Extended Bose–Hubbard model on the face-centred cubic lattice at fixed chemical potential: moment bootstrap

Each site of the infinite face-centred cubic lattice holds any number of bosons, n = b†b. A site has 12 neighbours.
H = −Σ_⟨ij⟩ (b_i†b_j + h.c.) + Σ_⟨ij⟩ n_i n_j + 6 Σ n_i(n_i − 1) − 12 Σ n_i.
Bound e, the lowest energy per site over all particle numbers.

Bounds and proved ranges are rounded outwards (lower ends down, upper ends up). Gaps come from the rounded bounds.

For a first lower bound, dropping (b_i − b_j)†(b_i − b_j) ≥ 0 and n_i n_j ≥ 0 from every bond leaves 6n(n − 1) − 24n on each site. For n = 0, 1, 2, … this convex function starts 0, −24, −36, −36, −24, so e ≥ −36.

Trial states give the upper bounds −13.66 from a mean-field product with ⟨n⟩ = 1.11 and |⟨b⟩| = 1.01; −13.72 from a product of clusters of 4 sites.

The bootstrap works with the moments of a large periodic lattice's ground state, which stays a ground state when averaged over the space group, complex conjugation and the global phase. Let 1 be a neighbour of site 0, and average over the choices. Then
e = −12⟨n⟩ + 6⟨b†²b²⟩ − 12⟨b₀†b₁⟩ + 6⟨n₀n₁⟩.
Minimizing this under constraints that the ground state obeys gives a lower bound. For any operators O, the matrix ⟨O†O′⟩ is positive (positivity), and ⟨[H, O]⟩ = 0 (stationarity). As no O can lower the energy, the matrix G(O, O′) = ½⟨O†[H, O′] + O′†[H, O]⟩ is positive too (stability). For example,
G(b, b) = 12⟨n⟩ − 12⟨b†²b²⟩ + 12⟨b₀†b₁⟩ − 12⟨n₀n₁⟩
G(b†, b†) = −12 + 24⟨n⟩ + 12⟨b†²b²⟩ − 12⟨b₀†b₁⟩ + 12⟨n₀n₁⟩
G(n, n) = 12⟨b₀†b₁⟩
G(b², b²) = 12⟨b†²b²⟩ − 24⟨b†³b³⟩ + 24⟨b₀†²b₀b₁⟩ − 24⟨b₀†²b₁†b₀²b₁⟩
G(b†b², b†b²) = −24⟨b†³b³⟩ − 12⟨b†⁴b⁴⟩ + 24⟨b₀†²b₀b₁⟩ − 12⟨b₀†²b₁†b₀²b₁⟩ + 12⟨b₀†³b₀²b₁⟩ − 12⟨b₀†³b₁†b₀³b₁⟩
G(b†², b†²) = −24 + 144⟨n⟩ + 132⟨b†²b²⟩ + 24⟨b†³b³⟩ − 48⟨b₀†b₁⟩ + 96⟨n₀n₁⟩ − 24⟨b₀†²b₀b₁⟩ + 24⟨b₀†²b₁†b₀²b₁⟩
G(b, b†b²) = −12⟨b†³b³⟩ + 12⟨b₀†²b₀b₁⟩ − 12⟨b₀†²b₁†b₀²b₁⟩

The first rung is positivity for the operators 1, b₀², b₀³, and b, b† and n on site 0 and its 12 neighbours. Later rungs add stationarity and stability, which grow with the moments in use, and these groups of operators with their adjoints (not counting any that the first rung has):
hops (24 operators): b_i†b_j, n_j on bonds at site 0
cubics (122 operators): b_i, n_i b_i, n_i b_j, b_i†b_j² on the hops' bonds
pairs (49 operators): b_i², b_i b_j there
quartics (73 operators): b_i†²b_i², b_i†²b_i b_j, n_i n_j there
integers: ⟨O†(n₀ − m)(n₀ − m − 1)O′⟩ is positive, for m = 0…3 and O of degree 2 or less
Each dual certificate is checked in interval arithmetic. Its residual is controlled by a priori bounds ⟨b†ᵏbᵏ⟩ ≤ 3.0, 6.0, 11, 16, … for k = 1, 2, …, which follow from G(bᵏ, bᵏ) ≥ 0.

Each row keeps the earlier constraints. Where there was a choice, the first column shows the gap that each candidate would leave, and the best was taken. Gaps to −13.72 are relative to the size of the best trial state's hopping energy, which is 12.3.
gap if added | added | moments | largest matrix | e ≥ | gap | seconds (other candidates excluded)
– | first rung | 11 | 14 | −18.76 | 41% | 0.02
– | stationarity and stability | 38 | 14 | −18.76 | 41% | 0.04
hops 8.2%, cubics 13%, pairs 41%, quartics 37%, integers 36% | hops | 176 | 38 | −14.73 | 8.2% | 0.3
cubics 5.4%, pairs 5.9%, quartics 4.9%, integers 8.0% | quartics | 429 | 111 | −14.32 | 4.9% | 3
cubics 4.5%, pairs 4.9%, integers 4.8% | cubics | 1442 | 111 | −14.27 | 4.5% | 58
pairs 4.5%, integers 4.5% | pairs | 1444 | 111 | −14.27 | 4.5% | 61
– | integers | 1444 | 111 | −14.26 | 4.4% | 68
The last rung has 31 stationarity equations. Its gap is 6.3% without hops, 5.9% without stability, 4.8% without quartics, 4.7% without cubics, 4.5% without pairs, 4.5% without integers and 4.5% without stationarity.

Some optimal moments of the first and last rungs follow. They are uncertified, and quantities at an optimum use their unrounded values. Extremizing a moment on the last rung, with the energy held below the best trial state's, proves a range for it. A dash marks a first-rung moment that isn't in e, or a range that wasn't calculated.
moment | first rung | last rung | proved range
⟨n⟩ | 1.25 | 1.13 | 1.04 to 1.17
⟨b†²b²⟩ | 0.31 | 0.77 | 0.60 to 0.86
⟨b₀†b₁⟩ | 1.25 | 1.05 | 0.92 to 1.10
⟨n₀n₁⟩ | 1.562 | 1.225 | –
⟨b†³b³⟩ | – | 0.316 | –
At the last optimum, G(b, b†b²)² ≤ G(b, b) G(b†b², b†b²) reads 2.13² ≤ 2.31 × 6.11. The density is strictly between 1 and 2, which excludes a Mott insulator of integer filling. In all, −14.26 ≤ e ≤ −13.72. Fitted to the last rung's moments, the operator A ≈ b₀ + 0.46n₀b₀ − 0.1 Σ_j b_j + 0.0031n₀ Σ_j b_j − 0.021 Σ_j n_j b_j has ⟨A†A⟩ = 0.0013 before rounding, against 1.1 for its first term alone, so its square is a nearly tight constraint.

With stationarity, stability, hops, quartics and cubics added, at other chemical potentials:
coefficient of Σ n | e ≥ | trial state's e | ⟨n⟩
−6 | −8.29 | −7.82 | 0.78 to 0.91
−9 | −11.08 | −10.57 | 0.91 to 1.05
−15 | −17.85 | −17.26 | 1.17 to 1.30
−18 | −21.81 | −21.19 | 1.30 to 1.43